Quenched free energy of a disordered monomer–dimer gas on a ladder

Dimers cover bonds of an infinite two-leg ladder without sharing sites. A step adds a rung, with weight u for a dimer on it, and x for each dimer from it to the next rung. Steps are independently of type A with x = 2 or B with x = 6, with probabilities 4/5 and 1/5, and u = 2 throughout. Bound γ = lim ⟨ln Z⟩/N = −βf per step.

Bounds are rounded outwards (lower ones down, upper ones up), as are the least and greatest ratios below. Gaps come from the printed numbers.

The state is the number of dimers that reach forward, 0, 1 or 2. From the old state (row) to the new (column), the transfer matrices are A = [3 4 4; 1 2 0; 1 0 0] and B = [3 12 36; 1 6 0; 1 0 0].

By Jensen, averaging Z itself bounds γ from above: (4/5)A + (1/5)B = [15 28 52; 5 14 0; 5 0 0]/5 has the characteristic polynomial 25λ³ − 145λ² − 190λ + 728 and top eigenvalue 6.2715, so γ ≤ 1.8361. Multiplying each type's matrix by some c > 0 only adds ⟨ln c⟩ to γ, but can improve this annealed bound (Morita). Annealing shifts the types' frequencies to 0.663 and 0.337, and c = (2, 1) counters that. It gives [27 44 68; 9 22 0; 9 0 0]/5, with eigenvalue 10.3963, and subtracting (4/5) ln 2 leaves γ ≤ 1.7870. Such weights on runs of 2, 3 and 4 steps give 1.785721, 1.7856366 and 1.7856284. From below, ln Z is convex in the entries' logarithms, so each entry may be replaced by its geometric mean: [3 4.98292 6.20738; 1 2.49146 0; 1 0 0] has eigenvalue 5.66553, and γ ≥ 1.7344.

End the product of matrices with the column e = (4, 1, 1), which doesn't change γ. A step M after the k steps W multiplies Z by a weighted mean of the ratios of WMe's components to We's, whatever came earlier. So the mean logarithms of the least and greatest ratio bound γ.
k = 0: Ae = (20, 6, 4): 4 to 6; Be = (60, 10, 4): 4 to 15. So ln 4 ≤ γ ≤ (4/5) ln 6 + (1/5) ln 15, or 1.386 ≤ γ ≤ 1.976.
k = 1: AAe = (100, 32, 20): 5 to 16/3; ABe = (236, 80, 60): 59/5 to 15; BAe = (276, 56, 20): 23/5 to 28/5; BBe = (444, 120, 60): 37/5 to 15. So (16/25) ln 5 + (4/25) ln(59/5) + (4/25) ln(23/5) + (1/25) ln(37/5) ≤ γ ≤ (16/25) ln(16/3) + (1/5) ln 15 + (4/25) ln(28/5), or 1.749 ≤ γ ≤ 1.889.
k = 2: AAAe = (508, 164, 100): 5 to 41/8; AABe = (1268, 396, 236): 59/5 to 317/25; ABAe = (1132, 388, 276): 23/5 to 97/20; ABBe = (2052, 684, 444): 37/5 to 513/59; BAAe = (1404, 292, 100): 5 to 73/14; BABe = (3828, 716, 236): 59/5 to 319/23; BBAe = (2220, 612, 276): 23/5 to 51/10; BBBe = (4932, 1164, 444): 37/5 to 411/37. So 1.749 ≤ γ ≤ 1.801.
k = 3: AAAAe = (2580, 836, 508): 645/127 to 209/41; AAABe = (6332, 2060, 1268): 12.464 to 317/25; AABAe = (6052, 1908, 1132): 4.772 to 53/11; AABBe = (10668, 3420, 2052): 8.413 to 513/59; ABAAe = (5780, 1988, 1404): 117/23 to 497/97; ABABe = (15292, 5260, 3828): 13.508 to 319/23; ABBAe = (10212, 3444, 2220): 851/171 to 287/57; ABBBe = (21228, 7260, 4932): 10.345 to 411/37; BAAAe = (7092, 1492, 508): 197/39 to 373/73; BAABe = (17052, 3644, 1268): 12.145 to 317/25; BABAe = (17988, 3460, 1132): 4.699 to 865/179; BABBe = (30348, 6156, 2052): 7.927 to 513/59; BBAAe = (11316, 3156, 1404): 117/23 to 263/51; BBABe = (28572, 8124, 3828): 12.870 to 319/23; BBBAe = (23940, 5892, 2220): 665/137 to 491/97; BBBBe = (44748, 11916, 4932): 9.072 to 411/37. The unrounded ratios give 1.782 ≤ γ ≤ 1.795.

Gaps are relative to the plain annealed bound's excess over the last row's midpoint, 0.0505.
k | sequences | γ ≥ | γ ≤ | gap | time
3 | 16 | 1.782 | 1.795 | 26% | <0.01 s
4 | 32 | 1.7824 | 1.7868 | 8.7% | <0.01 s
5 | 64 | 1.7853 | 1.7864 | 2.2% | <0.01 s
6 | 128 | 1.78535 | 1.78572 | 0.73% | <0.01 s
7 | 256 | 1.785598 | 1.785691 | 0.18% | <0.01 s
8 | 512 | 1.785603 | 1.785635 | 0.063% | <0.01 s
10 | 2,048 | 1.7856253 | 1.7856281 | 0.0055% | 0.01 s
12 | 8,192 | 1.78562724 | 1.78562748 | 0.00048% | 0.05 s

The periodic chain AABAA = [4867 6700 4740; 1539 2124 1476; 913 1252 876] grows at 1.7942 per step, above γ. Long pure stretches, with eigenvalues 5.0839 and 9.8142, give 1.7576, below γ.